Diffusion coefficient of an exclusion process with neighbour-dependent hopping

Each site of an infinite chain is empty (0) or holds a particle (1). Strings of adjacent sites change at these rates:
0100 ⇌ 0010: 2 both ways
0101 ⇌ 0011: 1 both ways
1100 ⇌ 1010: 10 both ways
1101 ⇌ 1011: 1 both ways
In equilibrium the sites are independent, and 0, 1 have probabilities 1/4, 3/4. Particles are conserved, so there is no gap: if nothing else is conserved, hydrodynamics predicts that a wave of small wave number k relaxes at the rate Dk². Bound the Green–Kubo coefficient D.

Bounds are rounded outwards (lower ones down, upper ones up). Percentages come from the printed bounds, and the one after “at least” is rounded down.

The density is 3/4, and the particle number's variance per site is χ = 3/16. By the Varadhan–Spohn formula, Dχ is the infimum of ΣPc(d + δG)². The sum is over the forward moves, of probability P, rate c and particle displacement d, and δG is the change in any weighted count G of local patterns. G = 0 gives Dχ ≤ (3/256)(2) + (9/256) + (9/256)(10) + (27/256) = 33/64, so D ≤ 11/4.

Upper bounds. Let N count a pattern, with * for any site. Scaling one count optimally removes b²/A, where b = ΣPc·d·δG and A = ΣPc·δG². For G = N(11), the flux Pc splits by (d, δG) as (1, −1): 45/128, (1, 0): 33/256, (1, 1): 9/256. The best distinct gains from a pattern of up to 4 sites that contains no 0, alone or less its mirror image:
G | b | A | D ≤
N(11) | −81/256 | 99/256 | 1.370
N(1*1) | 81/256 | 297/512 | 1.830
N(111) | −243/1024 | 675/2048 | 1.839
N(11*1) | 27/512 | 135/1024 | 2.638
N(1111) | −729/4096 | 0.2694 | 2.123
N(1*11) − N(11*1) | −27/256 | 1863/8192 | 2.490

Lower bounds. Take other reversible rates a, of either sign, on the same moves, such that forward minus backward rates in a window equal h(window less its last site) − h(window less its first). Then ΣPa·δG = 0 for every G, and Cauchy–Schwarz gives Dχ ≥ (ΣPad)²/Σ(Pa²/c).
With each rule padded to 4 sites, take a = 7 for 0100→0010, 5 for 0101→0011, 5 for 1100→1010, 3 for 1101→1011. Then h = 7[*1*] − 2[*11] + 2[1*1] − 2[11*], where brackets test a pattern. So Dχ ≥ (3/4)²/(141/64), and D ≥ 64/47.

Optimizing over all patterns, or all such rates, within a window:
sites | independent choices of a | D ≥ | D ≤ | seconds
2 | – | – | 1.3694 | <0.01
3 | – | – | 1.3694 | <0.01
4 | 2 | 1.3617 | 1.36632 | <0.01
5 | – | – | 1.36622 | 0.01
6 | 4 | 1.3640 | 1.36605 | 0.04
7 | – | – | 1.36602 | 0.1
8 | 10 | 1.36581 | 1.36600 | 0.8
10 | 32 | 1.36592 | – | 1

So 1.36592 ≤ D ≤ 1.36600, a width of 0.0059% of the upper bound. The uncorrelated estimate G = 0 is too high by at least 101%. With the same rates at other densities (a on 8 sites, G on 7):
density | bound from G = 0 | D ≥ | D ≤
1/4 | 3.250 | 1.865 | 1.866
1/2 | 3.500 | 1.652 | 1.654
9/10 | 1.820 | 1.156 | 1.157
27/28 | 1.312 | 1.057 | 1.058